Is the CCSD density matrix that of any state? KCH₃ with C–H1 at 1.6 Å, (4e, 7o)

The model geometry is C3v, with these bond lengths in Å: K–C 2.69; each C–H 1.10. Angle: H1–C–H2 107°. From there C–H1 is set to 1.6 Å, the pieces moving rigidly. H is the Coulomb Hamiltonian of 4 electrons in the 7 natural orbitals of a ¹A′ CASSCF/def2-SVP solution, with 12 inner orbitals (9 a′, 3 a″) kept full. This finite model is defined by its integrals in double precision, and its lower bounds say nothing about the continuum.

Orbitals (Cs labels; main atomic weights; outer means beyond the valence shells):
1 (a′): σ(K–C); C 2p 58%, C 2s 27%
2 (a′): σ(C–H1); H1 1s 54%, C 2p 43%
3 (a′): σ*(C–H1); C 2p 48%, H1 1s 45%
4 (a′): partly outer
5 (a′): outer
6 (a″): σ*(C–H2, C–H3); H2/H3 1s 35%, C 2p 35%, non-valence 30%
7 (a′): outer

The determinant Φ with occupations |2200000⟩ lies at −638.5365 hartree. E is H's lowest singlet eigenvalue, in millihartree (mEh) from there, and −E will be called the correlation energy. Which positivity conditions do the CCSD moments break, and does that take the CCSD energy below E?

Energy bounds are rounded outwards (lower ones down, upper ones up), and the Hartree–Fock, MP2, CCSD and CCSD(T) energies towards E. The bounds' gaps, and the percentages that follow, come from the printed numbers.

⟨H⟩ is linear in the one- and two-electron density matrices (the moments), so its minimum under conditions that every state obeys is a lower bound, here certified in interval arithmetic. The minimizing moments are called the optimum. With annihilators a, occupations n = a†a and their total N, ⟨B†B⟩ ≥ 0 for any linear combination B of monomials aa (D), a†a† (Q) or a†a (G). For aaa (T1) or a†aa (T2), the three-electron terms cancel in ⟨B†B + BB†⟩ ≥ 0. The moments are spin-invariant, and obey the sum rules ⟨X(N − 4)⟩ = ⟨XS_z⟩ = 0 for X = 1 or a†a.

Full CI (126 ¹A′ functions) gives a state Ψ with the leading weights |2200000⟩ 0.942, |2020000⟩ 0.031, |0202000⟩ 0.011, |1111000⟩ 0.0050, |0200020⟩ 0.0020, |2000200⟩ 0.0014. Ψ proves E ≤ −66.426 and is numerically exact, so a lower bound's gap to that is its own slack. MP2, CCSD (iterated from the CISD amplitudes) and CCSD(T) are floating-point values for the same H, on the restricted Hartree–Fock solution that Φ relaxes to. Its HOMO–LUMO gap is 0.62 hartree. In mEh from Φ, it lies at −0.587, MP2 at −47.404, CCSD at −65.696 and CCSD(T) at −66.179.

The CCSD moments are symmetrized matrix elements between its left (Λ) and right states. They obey the sum rules and give its energy, but since the two states differ, squares need not be positive. Like the optima, they are uncertified. In this selection, n with no arrow counts both spins, and S is an orbital's spin.
rounded mean of | Ψ | CCSD | DQG+T1+T2 | DQG
n₁ | 1.959 | 1.960 | 1.959 | 1.956
n₂ | 1.924 | 1.927 | 1.924 | 1.920
n₃ | 0.072 | 0.069 | 0.072 | 0.075
n₄ | 0.031 | 0.031 | 0.032 | 0.034
n₅ | 0.006 | 0.006 | 0.006 | 0.007
n₆ | 0.004 | 0.004 | 0.004 | 0.005
n₇ | 0.003 | 0.003 | 0.003 | 0.004
a†₃↑a†₃↓a₂↓a₂↑ | −0.173 | −0.170 | −0.173 | −0.176
a†₄↑a†₄↓a₁↓a₁↑ | −0.105 | −0.105 | −0.105 | −0.110
a†₆↑a†₆↓a₁↓a₁↑ | −0.045 | −0.045 | −0.046 | −0.047
S₁·S₄ | −0.004 | −0.004 | −0.004 | −0.004

An eigenvalue is the least value of a condition's mean square over B with coefficients of norm 1. For the CCSD moments:
condition | eigenvalue | its operator B
D | −0.00011 | 0.83 a₄↓a₄↑ − 0.42 a₃↓a₃↑ + 0.26 a₆↓a₆↑ + 0.15 a₇↓a₇↑ + …
Q | above −10⁻⁵ | –
G | −0.00008 | 0.81 a†₁↑a₄↓ + 0.45 a†₂↑a₃↓ − 0.29 a†₂↑a₄↓ − 0.14 a†₁↑a₃↓ + 0.12 a†₂↑a₅↓ + …
T1 | −0.00005 | 0.64 a₅↑a₂↓a₁↑ − 0.52 a₅↑a₂↑a₁↓ − 0.44 a₅↑a₂↓a₂↑ − 0.20 a₄↑a₂↓a₂↑ + 0.16 a₄↑a₂↑a₁↓ + …
T2 | −0.00012 | 0.37 n₃↓a₂↑ − 0.31 a†₄↑a₅↑a₁↑ − 0.30 a†₄↑a₇↑a₁↑ + 0.30 n₃↑a₂↑ − 0.28 a†₄↓a₇↓a₁↑ + …

CCSD violates D, for example on orbitals 1 [σ(K–C)], 2 [σ(C–H1)], 3 [σ*(C–H1)] and 4 [partly outer]. Take B₁ = a₂↑a₁↑ and B₂ = a₄↑a₃↑.
rounded mean of | Ψ | CCSD
B₁†B₁ = n₁↑n₂↑ | 0.943596 | 0.944634
B₂†B₂ = n₃↑n₄↑ | 0.001480 | 0.000759
B₁†B₂ = a†₁↑a†₂↑a₄↑a₃↑ | −0.027845 | −0.027062
In the last column the cross term's size exceeds the Cauchy–Schwarz limit √(0.944634×0.000759) = 0.026776. For B = B₁ + 32B₂, ⟨B†B⟩ = 0.944634 + 1024×0.000759 − 64×0.027062 = −0.010118, against 0.677036 in Ψ.

CCSD violates T1, for example on orbitals 1 [σ(K–C)], 2 [σ(C–H1)], 3 [σ*(C–H1)], 4 [partly outer] and 5, 7 [outer]. Take B₁ = a₇↑a₅↑a₄↑, B₂ = a₅↑a₄↑a₃↑ and B₃ = a₅↑a₂↑a₁↑ (braces are anticommutators).
rounded mean of | Ψ | CCSD
{B₁†, B₁} = n₄↑n₅↑n₇↑ + (1−n₄↑)(1−n₅↑)(1−n₇↑) = 1 − n₄↑ − n₅↑ − n₇↑ + n₄↑n₅↑ + n₄↑n₇↑ + n₅↑n₇↑ | 0.980195 | 0.980666
{B₂†, B₂} = n₃↑n₄↑n₅↑ + (1−n₃↑)(1−n₄↑)(1−n₅↑) | 0.947092 | 0.948195
{B₃†, B₃} = n₁↑n₂↑n₅↑ + (1−n₁↑)(1−n₂↑)(1−n₅↑) | 0.001605 | 0.000773
{B₁†, B₂} = [n₄↑n₅↑ − (1−n₄↑)(1−n₅↑)]a†₇↑a₃↑ = −(1 − n₄↑ − n₅↑)a†₇↑a₃↑ | 0.000203 | 0.000382
{B₁†, B₃} = −[n₅↑ + (1−n₅↑)]a†₄↑a†₇↑a₂↑a₁↑ = −a†₄↑a†₇↑a₂↑a₁↑ | −0.003931 | −0.003634
{B₂†, B₃} = [n₅↑ + (1−n₅↑)]a†₃↑a†₄↑a₂↑a₁↑ = a†₃↑a†₄↑a₂↑a₁↑ | −0.027845 | −0.027062
For B = B₁ + 5B₂ + 171B₃, the last column gives ⟨B†B + BB†⟩ = 0.980666 + 25×0.948195 + 29241×0.000773 + 10×0.000382 − 342×0.003634 − 1710×0.027062 = −0.226194, against 22.631978 in Ψ.

The lower bounds L are:
conditions | L | gap over −E | seconds
DQ | −162.967 | 145% | 0.07
DQG | −69.029 | 3.9% | 0.1
DQG+T1 | −68.287 | 2.8% | 0.2
DQG+T1+T2 | −66.523 | 0.15% | 1.7
Each comes with an identity ⟨H⟩ − L = a sum of squares, which holds for any moments that obey the sum rules. Split by condition, the certificates found give, in mEh:
certificate | moments | D | Q | G | T1 | T2 | rounding | ⟨H⟩ − L
DQ | Ψ | 75.932 | 20.608 | – | – | – | 0.001 | 96.541
DQ | CCSD | 76.322 | 20.949 | – | – | – | 0.000 | 97.271
DQG | Ψ | 0.716 | 0.108 | 1.778 | – | – | 0.001 | 2.603
DQG | CCSD | 0.783 | 0.100 | 2.451 | – | – | −0.001 | 3.333
DQG+T1 | Ψ | 0.504 | 0.000 | 0.988 | 0.368 | – | 0.001 | 1.861
DQG+T1 | CCSD | 0.537 | 0.000 | 1.652 | 0.402 | – | 0.000 | 2.591
DQG+T1+T2 | Ψ | 0.001 | 0.000 | 0.001 | 0.000 | 0.094 | 0.001 | 0.097
DQG+T1+T2 | CCSD | 0.009 | 0.000 | 0.002 | 0.000 | 0.817 | −0.001 | 0.827

CCSD is at least 0.730 mEh above E (about 1.1% of −E), although no state has its moments. CCSD(T) is at least 0.247 mEh above E (about 0.37% of −E). MP2 is at least 19.022 mEh above E (about 29% of −E).